Is there a gap in a qutrit chain with the moves 02 ↔ 11 and 10 ↔ 22?

Each site of an infinite chain has the states |0⟩, |1⟩, |2⟩, and H = Σhᵢ, where hᵢ acts on 2 consecutive sites as P₁ + P₂ + P₃, with orthogonal projectors on
P₁: |02⟩ − 3|11⟩
P₂: |10⟩ − |22⟩
P₃: the span of |01⟩, |12⟩, |20⟩
Bound Δ, the infimum of the positive spectrum over all finite defects and domain walls between zero-energy states.

All bounds are rounded outwards (lower ones down, upper ones up). The percentage width comes from the printed bounds, as does the percentage after “at least”, which is rounded down.

Up to period 3, the repeating pattern on which no term acts is 0.

Upper bounds. H maps a finite defect in such patterns only to other shapes and positions of it, and any positive level among these is at least Δ (z is the Bloch phase per step, tried at ±1). A search of hundreds of defects for low levels gave these examples:
- …000 1 000…, …000 22 000… and …000 112 000… form a closed class, which stays in place. On it 10H = [[15,−5,0], [−5,16,−3], [0,−3,39]]. Here the lowest level is at most 1.034, a root of 20x³ − 140x² + 283x − 165.
- …000 2 000…, …000 11 000… and …000 122 000… form a closed class, which stays in place. On it 10H = [[11,−3,0], [−3,24,−5], [0,−5,35]]. Here the lowest level is at most 1.030, a root of 20x³ − 140x² + 291x − 173.
- …000 21 000…, …000 111 000…, …000 222 000…, …000 102 000… and …000 1122 000… form a closed class, which travels in steps of 1. On it 10H = [[6,−3,−5,0,0], [−3,33,0,−3,−5], [−5,0,21,−5z⁻¹,−3], [0,−3,−5z,26,0], [0,−5,−3,0,44]]. At z = 1 the lowest level is at most 0.400175.

On 3 sites, h₁+h₂ splits the strings on which it acts into connected classes:
001 (and 3 more with this spectrum): 1
002 011: [[1,−3], [−3,19]]/10, characteristic polynomial 10x² − 20x + 1, eigenvalues (10 − 3√10)/10, (10 + 3√10)/10
010 022 112: [[15,−5,0], [−5,6,−3], [0,−3,19]]/10, characteristic polynomial (x − 2)(20x² − 40x + 11), eigenvalues (10 − 3√5)/10, (10 + 3√5)/10, 2
012 (and 2 more with this spectrum): 2
020 110 122: [[11,−3,0], [−3,14,−5], [0,−5,15]]/10, characteristic polynomial (x − 2)(20x² − 40x + 19), eigenvalues (10 − √5)/10, (10 + √5)/10, 2
021 102 111 210 222: [[1,0,−3,0,0], [0,6,−3,0,−5], [−3,−3,18,0,0], [0,0,0,5,−5], [0,−5,0,−5,10]]/10, characteristic polynomial x(400x⁴ − 1600x³ + 1956x² − 712x + 37), eigenvalues 0, 0.0620, 0.520, 1.48, 1.94
100 220 (and 1 more with this spectrum): [[1,−1], [−1,3]]/2, characteristic polynomial 2x² − 4x + 1, eigenvalues (2 − √2)/2, (2 + √2)/2
202 211: [[11,−3], [−3,9]]/10, characteristic polynomial 10x² − 20x + 9, eigenvalues (10 − √10)/10, (10 + √10)/10

A short certificate, checked exactly, is M = 0.3{h₁,h₂} + 0.47{h₂,h₃} + 0.23{h₃,h₄} + 0.7{h₁,h₃} + 0.3{h₂,h₄} + {h₁,h₄} + ΣᵢΣ_P aᵢ(P) Pᵢ ≥ 0, where h = ΣP:
projector | a₁, a₂, a₃, a₄ | 1 − Σa
P₁ | −0.1, 0.3, 0.4, 0.18 | 0.22
P₂ | 0.1, 0.34, 0.28, 0.06 | 0.22
P₃ | 0.02, 0.47, 0.28, 0.01 | 0.22
The anticommutators have total weight 1 at each distance up to 3, as in H², and farther terms commute and have products ≥ 0. So the translates of M add up to at most H² − 0.22H, and Δ ≥ 0.22.

Lower bounds. Let εₘ be the least nonzero level of m consecutive terms with open ends. Terms more than 1 apart commute, so their products are ≥ 0, and ‖h‖ ≤ 1. Squaring the block and adding its translates, as Knabe did, then gives Δ ≥ (mεₘ − 1)/(m − 1), which no length below makes positive. More flexibly, a semidefinite program makes Σᵢⱼhᵢhⱼ/(m − |i − j|) − γΣhᵢ/m + Y⊗1 − 1⊗Y ≥ 0 on the block, where Y acts on the excited states of m − 1 terms, within each class of strings that they connect. Over all translates Y cancels and only distant products are missing, so H² ≥ γH and Δ ≥ γ.
m | largest matrix | εₘ ≥ | in the class of | unknowns in Y | γ | seconds
2 | 5 | 0.0513 | 002 | 5 | fails (≈ −0.86) | 0.04
3 | 10 | 0.0513 | 0002 | 41 | fails (≈ −0.093) | 0.07
4 | 22 | 0.0513 | 00002 | 233 | 0.371 | 0.4
5 | 57 | 0.0513 | 000002 | 1296 | 0.400174 | 2
6 | 131 | 0.0513 | 0000002 | – | not run | 0.3

What mattered at m = 5. Each version of that inequality is limited by a worst block state (uncertified), whose products at distance 0, 1, … add up to about the best γ, in units of its energy. With Y = 0 it has ≈0, ≈0, ≈0, 50, 50% of its energy on successive terms, whereas Y forces equal shares.
version | % of its energy in the leading parts of h | products by distance | γ
Y = 0 | P₁: 50, P₃: 50 | 1.000, −1.186, ≈0, ≈0, ≈0 | none
no products beyond distance 1 | P₂: 46, P₃: 33, P₁: 21 | 1.000, −1.193 | none
full | P₂: 57, P₃: 31, P₁: 12 | 1.000, −0.888, 0.211, 0.070, 0.007 | 0.400174

So 0.400174 ≤ Δ ≤ 0.400175, a width of under 0.001% of the upper bound. The level ε₆ ≤ 0.0514, with ≈0, ≈0, ≈0, ≈0, 50, 50% of its energy on successive terms, lies at least 87% below Δ: the ends put it inside the bulk gap.